An acceptor in a cubic valence band under uniaxial strain

The Luttinger parameters are γ₁ = 1, γ₂ = 0.1 and γ₃ = 0.4. With spin-3/2 matrices J, in effective atomic units, H = 0.625p² − 0.1Σ_a p_a²J_a² − 0.4Σ_(a<b) p_ap_b(J_aJ_b + J_bJ_a) − 0.25J_z² − 1/r. Enclose E, the lowest level with F_z = L_z + J_z ≡ 3/2 mod 4 and odd parity, in the 3D continuum.

Bounds, including intermediate ones, are rounded outwards (lower ones down, upper ones up), and each ε up to which W ≥ 0 is proved is rounded down; even an exact value may get a small safety margin. Gaps and percentages come from the printed numbers.

The bands' inverse masses are 0.8 and 1.2 along [001], and 0.2 and 1.8 along [111]. At p = 0 the states J_z = 3/2, 1/2, −1/2, −3/2 have energies −0.5625, −0.0625, −0.0625 and −0.5625, so the lowest edge is E₀ = −0.5625. The kinetic energy is ½p·Gp for a 12×12 matrix G, whose symmetric choice has eigenvalues −0.2325 (×4), 1.032 (×4), 2 (×2) and 2.4 (×2). The momenta commute, so −½iε_abc J_c + 0.4iε_abc J_c³ can be added to G_ab for free, which makes them 0.2 (×8), 2 (×2) and 3.2 (×2).

The kinetic energy is at least 0.0995p², and the sector's lowest Coulomb level has n = 2, so E ≥ −1/(2·0.199·2²) − 0.5625 ≥ −1.1907. From above, the trial function r e^(−λr) with nℓ, m, spin = 2p, 0, 3/2 has ⟨H⟩ = 0.46λ² − 0.5λ − 0.5625, and λ = 0.54 gives E ≤ −0.6983.

To prove E ≥ ε, show that H − ε has no negative eigenvalue. For a share t of the kinetic energy, write H − ε = [t(p² + λ²)/2 − 1/r] + W. The bracket is diagonal in the Sturmians, which are Coulomb functions with the common exponent λ and ⟨1/r⟩ = 1. Its entries are tλn − 1, with n = radial nodes + ℓ + 1, so only the first few are negative. W is a sum of squares ‖Xψ‖². Projecting each Xψ on a few Sturmians can only lower it, and leaves a finite matrix (Bazley–Fox).

Now every square is projected on n ≤ N + 1 and ℓ ≤ max ℓ + 1. The upper bound is Rayleigh–Ritz's on n ≤ N, with its own λ, and both are checked in interval arithmetic.
N | max ℓ | functions | λ | t | lower | upper | gap/binding | seconds, given λ
2 | 1 | 3 | 1.9 | 0.19 | −0.91 | −0.707 | 1.0 | 0.2
3 | 2 | 6 | 1.6 | 0.198 | −0.819 | −0.716 | 0.53 | 0.2
4 | 3 | 16 | 1.6 | 0.17 | −0.783 | −0.745 | 0.20 | 0.09
6 | 5 | 47 | 1.6 | 0.15 | −0.7622 | −0.7541 | 0.042 | 0.1
8 | 6 | 89 | 2 | 0.097 | −0.7584 | −0.7557 | 0.014 | 0.2
11 | 7 | 212 | 2 | 0.097 | −0.75718 | −0.75670 | 0.0025 | 0.3
15 | 8 | 356 | 2 | 0.097 | −0.75702 | −0.75678 | 0.0012 | 0.6
19 | 9 | 690 | 2.5 | 0.062 | −0.756925 | −0.756883 | 2.2e-4 | 2
The binding energy obeys 0.194383 ≤ E₀ − E ≤ 0.194425, and relative gaps use its lower end. The earlier lower bound falls short of the best upper one by 223% (G's least eigenvalue).

At N = 11 and ε = −0.75718, W = ½p·(G − 0.097)p + diag(0.00068, 0.50068, 0.50068, 0.00068).

Keeping only the lowest angular momenta, at N = 11 and the same λ, with t searched afresh:
max ℓ | its weight in ψ at N = 19 (uncertified) | lower | upper
1 | 0.9479 | −0.91 | −0.717
3 | 0.0449 | −0.769 | −0.7509
5 | 0.0067 | −0.7585 | −0.75592

At N = 11 and λ = 2, a small t leaves more Sturmians with tλn < 1, and a large t makes W ≥ 0 fail sooner:
t | 1/(tλ) | W ≥ 0 is proved up to ε = | lower
0.01 | 50.0 | −0.5825 | none found
0.02 | 25.0 | −0.6025 | none found
0.05 | 10.0 | −0.6625 | −0.75731
0.097 | 5.15 | −0.7565 | −0.75718
0.14 | 3.57 | −0.8425 | −0.8426

The best Ritz function's moments (uncertified), with the first trial's in brackets, are ⟨1/r⟩ ≈ 0.522 (0.270), ⟨r⟩ ≈ 2.60 (4.63), ⟨p²⟩ ≈ 1.25 (0.292), ⟨J_z⟩ ≈ 1.22 (1.50) and ⟨J_z²⟩ ≈ 1.98 (2.25).

Other levels, bounded the same way:
sector | level | lower | upper | level − E ≥ | ≤
F_z ≡ 3/2 mod 4, even | 1 | −1.3227 | −1.3205 | −0.5659 | −0.5635
F_z ≡ 1/2 mod 4, even | 1 | −1.0308 | −1.0267 | −0.2740 | −0.2697
F_z ≡ 1/2 mod 4, odd | 1 | −0.74097 | −0.74073 | 0.01591 | 0.01620

Varying the coefficient of J_z²:
coefficient of J_z² | E₀ | binding at least | at most
0 | 0 | 0.34411 | 0.34471
−0.125 | −9/32 | 0.24589 | 0.24637
−0.25 | −0.5625 | 0.19438 | 0.19443
−0.5 | −1.125 | 0.16125 | 0.16130
−1 | −2.25 | 0.14770 | 0.14771